Ground-state bootstrap of a pair of quartic oscillators

On the whole of ℝ², with ħ = 1, H = ½(p_x² + p_y²) + V and
  V = 0.5(x² + y²) + (x⁴ + y⁴) + 0.5(x − y)⁴ + 0.5(x + y).
Bound the ground energy E₀ on both sides.

Bounds, including derived ones, are rounded outwards (lower ones down, upper ones up). Widths, growth factors and percentages come from the printed numbers, and keep two significant digits.

Expanded, V = 1.5x⁴ − 2x³y + 3x²y² − 2xy³ + 1.5y⁴ + 0.5x² + 0.5y² + 0.5x + 0.5y. The ground state is invariant under (x, y) → (y, x). The partial derivatives of V are
  V_x = 6x³ − 6x²y + 6xy² − 2y³ + x + 0.5
  V_y = −2x³ + 6x²y − 6xy² + 6y³ + y + 0.5
Stationarity, ⟨[H, O]⟩ = 0, gives
  O = xp_x: ⟨p_x²⟩ = 6⟨x⁴⟩ − 6⟨x³y⟩ + 6⟨x²y²⟩ − 2⟨xy³⟩ + ⟨x²⟩ + 0.5⟨x⟩
  O = p_x: 6⟨x³⟩ − 6⟨x²y⟩ + 6⟨xy²⟩ − 2⟨y³⟩ + ⟨x⟩ + 0.5 = 0
So E₀ = ⟨ε⟩, with ε = 4.5x⁴ − 6x³y + 9x²y² − 6xy³ + 4.5y⁴ + x² + y² + 0.75x + 0.75y.

Every state has ⟨O†O⟩ ≥ 0, and the ground state also has ⟨O†[H, O]⟩ ≥ 0, as O cannot lower its energy. For O = ∂_x + W, with a polynomial W, these are ⟨P⟩ ≥ 0 and ⟨N⟩ ≥ 0, where
  P = xV_x + W² − W_x, N = ½V_xx − 2WV_x + 0.5|∇W|², and likewise in the other variables.

From below:
  O = ∂_x + 0.3 + 1.9x − 0.3y − 0.3x² + 0.2xy − 0.2y²: P₁ = 6.09x⁴ − 6.12x³y + 6.16x²y² − 2.08xy³ + 0.04y⁴ − 1.14x³ + 0.94x²y − 0.88xy² + 0.12y³ + 4.43x² − 1.02xy − 0.03y² + 2.24x − 0.38y − 1.81
  O = ∂_y + 0.3 − 0.3x + 1.9y − 0.2x² + 0.2xy − 0.3y²: P₂ = 0.04x⁴ − 2.08x³y + 6.16x²y² − 6.12xy³ + 6.09y⁴ + 0.12x³ − 0.88x²y + 0.94xy² − 1.14y³ − 0.03x² − 1.02xy + 4.43y² − 0.38x + 2.24y − 1.81
  ε − 0.5P₁ − 0.5P₂ = 1.435x⁴ − 1.9x³y + 2.84x²y² − 1.9xy³ + 1.435y⁴ + 0.51x³ − 0.03x²y − 0.03xy² + 0.51y³ − 1.2x² + 1.02xy − 1.2y² − 0.18x − 0.18y + 1.81
This equals 1.47 + vᵀGv, where the positive pivots of G's Gaussian elimination show that it is a sum of squares:
  v = (y², xy, x², y, x, 1), G = [1.435, −0.95, 1.03, 0.255, 0.117, −0.632; −0.95, 0.78, −0.95, −0.132, −0.132, 0.496; 1.03, −0.95, 1.435, 0.117, 0.255, −0.632; 0.255, −0.132, 0.117, 0.064, 0.014, −0.09; 0.117, −0.132, 0.255, 0.014, 0.064, −0.09; −0.632, 0.496, −0.632, −0.09, −0.09, 0.34], pivots ≈ 1.4, 0.15, 0.22, 0.0097, 0.0050, 0.013
Hence E₀ ≥ 1.47.

From above:
  O = ∂_x + 3x − 0.2y: N₃ = −36x⁴ + 38.4x³y − 38.4x²y² + 14.4xy³ − 0.8y⁴ + 3x² − 5.6xy + 3y² − 3x + 0.2y + 5.02
  O = ∂_y − 0.2x + 3y: N₄ = −0.8x⁴ + 14.4x³y − 38.4x²y² + 38.4xy³ − 36y⁴ + 3x² − 5.6xy + 3y² + 0.2x − 3y + 5.02
  −ε − 0.18N₃ − 0.18N₄ + 0.08V_x + 0.08V_y = 2.124x⁴ − 3.504x³y + 4.824x²y² − 3.504xy³ + 2.124y⁴ + 0.32x³ + 0.32y³ − 2.08x² + 2.016xy − 2.08y² − 0.166x − 0.166y − 1.7272
This equals −2.34 + vᵀGv:
  v = (y², xy, x², y, x, 1), G = [2.124, −1.752, 1.57, 0.16, 0.135, −1.05; −1.752, 1.684, −1.752, −0.135, −0.135, 0.996; 1.57, −1.752, 2.124, 0.135, 0.16, −1.05; 0.16, −0.135, 0.135, 0.02, 0.012, −0.083; 0.135, −0.135, 0.16, 0.012, 0.02, −0.083; −1.05, 0.996, −1.05, −0.083, −0.083, 0.6128], pivots ≈ 2.1, 0.24, 0.089, 0.0066, 0.0066, 0.016
Hence E₀ ≤ 2.34.

Give weight 1 to x and y and weight 2 to each momentum. Both conditions, for all O up to a total weight, and stationarity, for products of two such O, form a semidefinite program in the moments. Its least and greatest ⟨H⟩ bound E₀, and its duals are checked exactly. The width between the bounds is relative to the zero-point energy, E₀ − min V ≈ 1.99.

constraints | free moments | lower | upper | width | seconds
⟨V⟩ with position moments only | 8 | −0.1977 | none | — | 0.02
weight 2, without ⟨O†[H, O]⟩ ≥ 0 | 7 | 1.49 | none | — | 0.02
weight 2 (8 operators) | 10 | 1.49 | 2.27 | 0.39 | 0.03
weight 3 (16 operators) | 20 | 1.7874 | 1.818 | 0.015 | 0.07
weight 4 (30 operators) | 30 | 1.7897212 | 1.78997 | 1.3×10⁻⁴ | 0.2
weight 5 (50 operators) | 48 | 1.78972955 | 1.78972982 | 1.4×10⁻⁷ | 0.9

Trial states give E₀ ≤ 1.840 (Hartree product) and E₀ ≤ 1.78972957 (44 oscillator states a variable). The bootstrap's upper bound passes the first at weight 3.

With constraints left out at weight 4, each bound's distance from the opposite end of the best interval, [1.78972955, 1.78972957], grows by the factor in brackets:

restriction | lower | upper
momenta appear in no product | 1.7815 (×980) | 2.25 (×1900)
no product of two momenta | 1.789653 (×9.1) | 1.79007 (×1.4)
no O above weight 2 mixes variables | 1.7813 (×1000) | 1.810 (×84)
⟨O†[H, O]⟩ ≥ 0 only to weight 3, stationarity kept | 1.7877 (×240) | 1.817 (×110)
⟨O†O⟩ only to weight 3 | 1.7886 (×130) | 1.7959 (×26)

The same constraints bound other means. The further columns are uncertified.

mean of | certified at weight 4 | a loose optimum at weight 2, without ⟨O†[H, O]⟩ ≥ 0 | Hartree product state
x | [−0.14126, −0.14113] | −0.12 | −0.15
x² | [0.24147, 0.24160] | 0.28 | 0.23
xy | [0.05997, 0.06010] | 0.050 | 0.021
x⁴ | [0.16120, 0.16131] | 0.10 | 0.14
p_x² | [1.18319, 1.18342] | 0.96 | 1.22

O = x − y + 0.03x² − 0.03y² − 0.09x³ + 0.09x²y − 0.09xy² + 0.09y³ has zero mean, ⟨O[H, O]⟩ ≤ 0.847 and ⟨O²⟩ ≥ 0.3095, so E₁ − E₀ ≤ 2.737 (diagonalization gives 1.900). The variance of x is at least 0.221, so the dipole sum rule makes its polarizability at least 4 × 0.221² ≥ 0.195. A Gaussian with variances 0.2 and 0.2, centred at (−0.14, −0.14), gives E₀ ≤ 1.8575, above the best upper bound by 3.4% of the zero-point energy.